A ground-state bootstrap for a spin-½ chain with XYY, YYX, XZ and ZX terms

Each site n ∈ ℤ has a spin ½, with Pauli matrices Xₙ, Yₙ, Zₙ, and

H = Σₙ [−XₙYₙ₊₁Yₙ₊₂ − YₙYₙ₊₁Xₙ₊₂ + 2 (XₙZₙ₊₁ + ZₙXₙ₊₁)].

Without a trial state, bound ⟨ZₙXₙ₊₁⟩ and the energy per site, e, in every translation-invariant ground state.

Bounds are rounded outwards (lower ones down, upper ones up). Widths and percentages come from the printed bounds.

A ground state is stationary and no local operator A can lower its energy, so ⟨[H, A]⟩ = 0 and ⟨A†[H, A]⟩ ≥ 0. Here

[H, Xₙ] = 2i(2Xₙ₋₁Yₙ + 2YₙXₙ₊₁ + Xₙ₋₂Yₙ₋₁Zₙ + Xₙ₋₁ZₙYₙ₊₁ + Yₙ₋₁ZₙXₙ₊₁ + ZₙYₙ₊₁Xₙ₊₂),
[H, Yₙ] = 2i(−2Xₙ₋₁Xₙ + 2Zₙ₋₁Zₙ − 2XₙXₙ₊₁ + 2ZₙZₙ₊₁ − Yₙ₋₂Yₙ₋₁Zₙ − ZₙYₙ₊₁Yₙ₊₂),
[H, Zₙ] = 2i(−2Zₙ₋₁Yₙ − 2YₙZₙ₊₁ − Xₙ₋₂Yₙ₋₁Xₙ + Yₙ₋₂Yₙ₋₁Yₙ − Xₙ₋₁XₙYₙ₊₁ − Yₙ₋₁XₙXₙ₊₁ − XₙYₙ₊₁Xₙ₊₂ + YₙYₙ₊₁Yₙ₊₂).

A semidefinite program over locally translation-invariant density matrices on four spins gives only ⟨ZₙXₙ₊₁⟩ ≥ −0.708. Each line adds one equation, or the real part of one inequality, rescaled and with its strings translated to the origin. It was picked for its gain and brevity, from up to 12 violated ones tried at that step. Its value at the previous optimum and the program's new bound follow. Any last steps that gained almost nothing are left out.
- A = X₂ − 2iX₁Y₂: ⟨13X₁Z₂ + 5Z₁X₂ + 4X₁X₃ − 7X₁Y₂Y₃ − 2X₁Z₂X₃ − 3Y₁Y₂X₃ − 2Z₁X₂X₃⟩ ≤ −4 (was −3.54), and still ⟨ZₙXₙ₊₁⟩ ≥ −0.708.
- A = Y₁X₂: ⟨2X₁ − Z₁X₂ − X₁Z₃ + 2X₁X₂X₃ − 2Y₁Y₂X₃ − 2Z₁Z₂X₃ + Y₁Y₂Z₃X₄ − Y₁Z₂Y₃X₄⟩ = 0 (was 0.37), and still ⟨ZₙXₙ₊₁⟩ ≥ −0.708.
- A = Y₁Z₂: ⟨2Z₁ − X₁X₂ − X₁X₃ + Y₁Y₃ − 2X₁X₂Z₃ − 2Y₁Y₂Z₃ + 2Z₁Z₂Z₃ − Y₁X₂Y₃X₄ + Y₁Y₂Y₃Y₄ − Y₁Y₂Z₃Z₄⟩ = 0 (was 0.99), and now ⟨ZₙXₙ₊₁⟩ ≥ −0.706.

Starting afresh from ⟨ZₙXₙ₊₁⟩ ≤ 0.708:
- A = X₁ − 2iY₁X₂: ⟨5X₁Z₂ + 13Z₁X₂ + 4X₁X₃ − 2X₁X₂Z₃ − 3X₁Y₂Y₃ − 2X₁Z₂X₃ − 7Y₁Y₂X₃⟩ ≤ −4 (was 9.19), and now ⟨ZₙXₙ₊₁⟩ ≤ 0.388.
- A = Y₁X₂: ⟨2X₁ − Z₁X₂ − X₁Z₃ + 2X₁X₂X₃ − 2Y₁Y₂X₃ − 2Z₁Z₂X₃ + Y₁Y₂Z₃X₄ − Y₁Z₂Y₃X₄⟩ = 0 (was −2.38), and now ⟨ZₙXₙ₊₁⟩ ≤ 0.312.
- A = 2Y₁ + Y₂ − 2iZ₁Z₂: ⟨44X₁Z₂ + 24Y₁Y₂ + 44Z₁X₂ + 24Z₁Z₃ − 13X₁Y₂Y₃ − 13Y₁Y₂X₃ − 8Y₁Y₂Z₄ − 4Z₁Y₃Y₄⟩ ≤ −24 (was 0.98), and now ⟨ZₙXₙ₊₁⟩ ≤ 0.274.
- A = Y₁: ⟨4X₁X₂ − 4Z₁Z₂ + Y₁Y₂Z₃ + Z₁Y₂Y₃⟩ = 0 (was 0.58), and now ⟨ZₙXₙ₊₁⟩ ≤ 0.268.

Starting afresh from e ≤ 3.252:
- A = Y₁ + 2iX₁X₂: ⟨20X₁Z₂ + 8Y₁Y₂ + 20Z₁X₂ + 8X₁X₃ − 9X₁Y₂Y₃ − 9Y₁Y₂X₃ + 4Y₁Z₂Y₃⟩ ≤ −8 (was 38.46), and now e ≤ 0.364.
- A = X₁ − Z₂: ⟨4X₁Z₂ − 4Y₁Y₂ + 4Z₁X₂ − 5X₁Y₂Y₃ + 2X₁Z₂X₃ − 5Y₁Y₂X₃ − 2Y₁Z₂Y₃ + 2Z₁X₂X₃⟩ ≤ 0 (was 5.28), and now e ≤ 0.057.
- A = Z₁ + iY₁Z₂: ⟨8X₁Z₂ + 4Z₁X₂ + 4Z₁Z₃ − 5X₁Y₂Y₃ − 2X₁Z₂X₃ − 7Y₁Y₂X₃ + 2Y₁Z₂Y₃ − 2Z₁X₂X₃ − 2Y₁Y₂Z₄⟩ ≤ −4 (was 0.58), and now e ≤ 0.011.

The state may be averaged over complex conjugation and over the Pauli strings that commute with H, which settles many equations. With the remaining ones that fit the window (for single strings A within it), and the inequalities of all A on k adjacent spins, the bounds are as follows. Widths are those of e, relative to the estimate |e| ≈ 3.20629 from the trial state below.

spins | k | equations | ⟨ZₙXₙ₊₁⟩ | e | width / |e| | time
3 | 1 | 1 | −0.708 to 0.653 | −3.854 to 0.001 | 120% | 0.06 s
4 | 2 | 5 | −0.703 to −0.019 | −3.251 to −1.197 | 64% | 0.2 s
5 | 3 | 22 | −0.638 to −0.359 | −3.250 to −2.061 | 37% | 2 s
6 | 3 | 94 | −0.609 to −0.507 | −3.209 to −2.346 | 27% | 34 s

A matrix-product state of bond dimension 32 has ⟨ZₙXₙ₊₁⟩ = −0.6008 and proves e ≤ −3.20629. On five spins:

conditions | ⟨ZₙXₙ₊₁⟩
equations only | −0.660 to 0.660
equations, k = 1 | −0.660 to 0.588
equations, k = 2 | −0.660 to −0.089
equations, k = 3 | −0.638 to −0.359
e ≤ −3.20629 only | −0.622 to −0.573
equations, k = 3, e ≤ −3.20629 | −0.613 to −0.583

The interval from commutators, of width 0.279, is 5.7 times wider than the one from the trial energy, of width 0.049. On five spins positivity alone gives e ≥ −3.250, and commutators add nothing to these digits. Without a trial state, the best bounds are −0.609 ≤ ⟨ZₙXₙ₊₁⟩ ≤ −0.507 and −3.209 ≤ e ≤ −2.346. They come from the first table's row for six spins. The programs' certificates are not printed.